Tangent bounds for a 2D quantum dot with 9 electrons (6 up, 3 down) at coupling 1/4

In the 2D continuum and in oscillator units, 9 electrons (6 up, 3 down) have H = Σ (pᵢ² + rᵢ²)/2 + Σ 1/(4rᵢⱼ), with 36 pairs. Bound the lowest energy E.

Final and intermediate bounds are rounded outwards (lower ones down, upper ones up), with their coefficients rounded in the safe direction. Gaps come from the printed bounds.

1. No repulsion. The shells hold 1, 2, 3 up and 1, 2 down, with ten quanta in all, so E ≥ 10 + 9 = 19.

2. One tangent. 1/r is convex in r², so 1/r ≥ 3/(2d) − r²/(2d³) for any d > 0, which leaves a solvable oscillator. The sum of rᵢⱼ² is the particle number times the sum of squared distances from the centre of mass, so only the relative modes soften, to a frequency Ω. Here Ω² = 1 − 2.25/d³ and the constant is 13.5/d. Filling shells, the relative modes give at least 18Ω. At and near the optimized d:
d = 2: Ω = √(1 − 2.25/2³) ≥ 0.8477 and E ≥ 1 + 18·0.8477 + 13.5/2 ≥ 23.008
d = 2.24: Ω = √(1 − 2.25/2.24³) ≥ 0.8943 and E ≥ 1 + 18·0.8943 + 13.5/2.24 ≥ 23.124
d = 2.8: Ω = √(1 − 2.25/2.8³) ≥ 0.9473 and E ≥ 1 + 18·0.9473 + 13.5/2.8 ≥ 22.872

3. A tangent for each kind of pair. Take d = 2.1 for the 18 ↑↓ pairs, 2.4 for the 15 ↑↑ pairs and 2.1 for the three ↓↓ pairs.
The ↑ and ↓ clouds oscillate against each other at √(1 − 2.25/2.1³) ≥ 0.8700.
Within ↑ there are at least 13 quanta with zero-point motion, at √(1 − 1.5/2.4³ − 0.75/2.1³) ≥ 0.9002.
Within ↓ there are at least 4 quanta with zero-point motion, at √(1 − 0.75/2.1³ − 1.5/2.1³) ≥ 0.8700.
E ≥ 1 + 0.8700 + 13·0.9002 + 4·0.8700 + 6.75/2.1 + 5.625/2.4 + 1.125/2.1 ≥ 23.146.

4. A determinant. Fill the unit oscillator's orbitals, labelled by right and left circular quanta: (0,0) (1,0) (0,1) (2,0) (1,1) (0,2) for spin up; (0,0) (1,0) (0,1) for spin down. The pair distribution follows from the form factors ⟨a|e^(ik·r)|b⟩, quoted without e^(−x/2), where x = k²/2. Each mode contributes the Laguerre polynomial Lₙ(y) on the diagonal, and the squared modulus (m!/n!)y^(n−m)[Lₘ^(n−m)(y)]² between m < n quanta, with y = x/2.
The diagonal form factors sum to 9 − 5x + x²/2, whose square is 81 − 90x + 34x² − 5x³ + x⁴/4.
Exchange removes the sum of all squared moduli, 6 + 4x² − x³ + x⁴/4 (spin up) and 3 + x² (spin down).
Halving the rest, Σ⟨e^(ik·rᵢⱼ)⟩ = (36 − 45x + 29x²/2 − 2x³)e^(−x). By Fourier transformation, xʲe^(−x) adds to ⟨rˢ⟩ the Gaussian's value times (−s/2)(1 − s/2)…(j − 1 − s/2).
In Σ⟨1/rᵢⱼ⟩ the powers of x count as 1, 1/2, 3/4, 15/8 times √(π/2), which gives (36 − 45/2 + 87/8 − 15/4)·√(π/2) ≤ 25.850.
No particle can lose a quantum, so the centre of mass is in its ground state, and the relative motion has the oscillator energy 10 + 8 = 18, half of it kinetic.

5. The upper bound. Stretching only the relative coordinates by t gives ⟨H⟩ ≤ 1 + 9/t² + 9t² + 6.4625/t. At t = 1.09, E ≤ 25.197.

Result: 23.146 ≤ E ≤ 25.197. Relative to the trial energy's rise above step 1, 6.197, the gaps are 33.5% (one tangent) and 33.1% (tangents by spin). The trial state's pairs have an rms distance of 1.09·√(9·18/36) ≈ 2.31 and a mean 1/r of 0.659, where step 2's tangent at d = 2.24 credits them with 0.432.

The single tangent and the same determinant at other couplings, with gaps relative to the upper bound's rise above 19:
Coupling 0.05: 19.8435 ≤ 1 + 18·√(1 − 0.45/2.15³) + 2.7/2.15 ≤ E ≤ 1 + 9(1.02² + 1/1.02²) + 1.2925/1.02 ≤ 20.2813, a gap of 34.2%
Coupling 0.15: 21.5020 ≤ 1 + 18·√(1 − 1.35/2.2³) + 8.1/2.2 ≤ E ≤ 1 + 9(1.05² + 1/1.05²) + 3.8775/1.05 ≤ 22.7787, a gap of 33.8%
Coupling 0.375: 25.105 ≤ 1 + 18·√(1 − 3.375/2.3³) + 20.25/2.3 ≤ E ≤ 1 + 9(1.13² + 1/1.13²) + 9.69375/1.13 ≤ 28.119, a gap of 33.1%
Coupling 0.625: 28.924 ≤ 1 + 18·√(1 − 5.625/2.4³) + 33.75/2.4 ≤ E ≤ 1 + 9(1.2² + 1/1.2²) + 16.15625/1.2 ≤ 33.674, a gap of 32.4%
Coupling 1.25: 37.792 ≤ 1 + 18·√(1 − 11.25/2.66³) + 67.5/2.66 ≤ E ≤ 1 + 9(1.36² + 1/1.36²) + 32.3125/1.36 ≤ 46.272, a gap of 31.1%

Second case. 9 electrons (6 up, 3 down) have H = Σ (pᵢ² + rᵢ²)/2 + Σ 2/rᵢⱼ, with 36 pairs.

1. No repulsion. As in the last case.

2. One tangent. Here Ω² = 1 − 18/d³ and the constant is 108/d. Filling shells, the relative modes give at least 18Ω. At and near the optimized d:
d = 2.9: Ω = √(1 − 18/2.9³) ≥ 0.5118 and E ≥ 1 + 18·0.5118 + 108/2.9 ≥ 47.45
d = 3.7: Ω = √(1 − 18/3.7³) ≥ 0.8028 and E ≥ 1 + 18·0.8028 + 108/3.7 ≥ 44.63

3. A tangent for each kind of pair. Take d = 2.8 for the 18 ↑↓ pairs, 3 for the 15 ↑↑ pairs and 3 for the three ↓↓ pairs.
The ↑ and ↓ clouds oscillate against each other at √(1 − 18/2.8³) ≥ 0.4242.
Within ↑ there are at least 13 quanta with zero-point motion, at √(1 − 12/3³ − 6/2.8³) ≥ 0.5312.
Within ↓ there are at least 4 quanta with zero-point motion, at √(1 − 6/3³ − 12/2.8³) ≥ 0.4807.
E ≥ 1 + 0.4242 + 13·0.5312 + 4·0.4807 + 54/2.8 + 45/3 + 9/3 ≥ 47.53.

4. A determinant. As in the last case.

5. The upper bound. Stretching only the relative coordinates by t gives ⟨H⟩ ≤ 1 + 9/t² + 9t² + 51.7/t. At t = 1.52, E ≤ 59.71.

Result: 47.53 ≤ E ≤ 59.71. Relative to the trial energy's rise above step 1, 40.71, the gaps are 30.1% (one tangent) and 29.9% (tangents by spin). The trial state's pairs have an rms distance of 1.52·√(9·18/36) ≈ 3.22 and a mean 1/r of 0.472, where step 2's tangent at d = 2.9 credits them with 0.305.

The single tangent and the same determinant at other couplings, with gaps relative to the upper bound's rise above 19:
Coupling 0.4: 25.495 ≤ 1 + 18·√(1 − 3.6/2.3³) + 21.6/2.3 ≤ E ≤ 1 + 9(1.13² + 1/1.13²) + 10.34/1.13 ≤ 28.691, a gap of 33.0%
Coupling 1.2: 37.113 ≤ 1 + 18·√(1 − 10.8/2.64³) + 64.8/2.64 ≤ E ≤ 1 + 9(1.35² + 1/1.35²) + 31.02/1.35 ≤ 45.319, a gap of 31.2%
Coupling 3: 59.17 ≤ 1 + 18·√(1 − 27/3.2³) + 162/3.2 ≤ E ≤ 1 + 9(1.7² + 1/1.7²) + 77.55/1.7 ≤ 75.75, a gap of 29.2%
Coupling 5: 79.98 ≤ 1 + 18·√(1 − 45/3.7³) + 270/3.7 ≤ E ≤ 1 + 9(2² + 1/2²) + 129.25/2 ≤ 103.88, a gap of 28.2%
Coupling 10: 123.48 ≤ 1 + 18·√(1 − 90/4.55³) + 540/4.55 ≤ E ≤ 1 + 9(2.45² + 1/2.45²) + 258.5/2.45 ≤ 162.04, a gap of 27.0%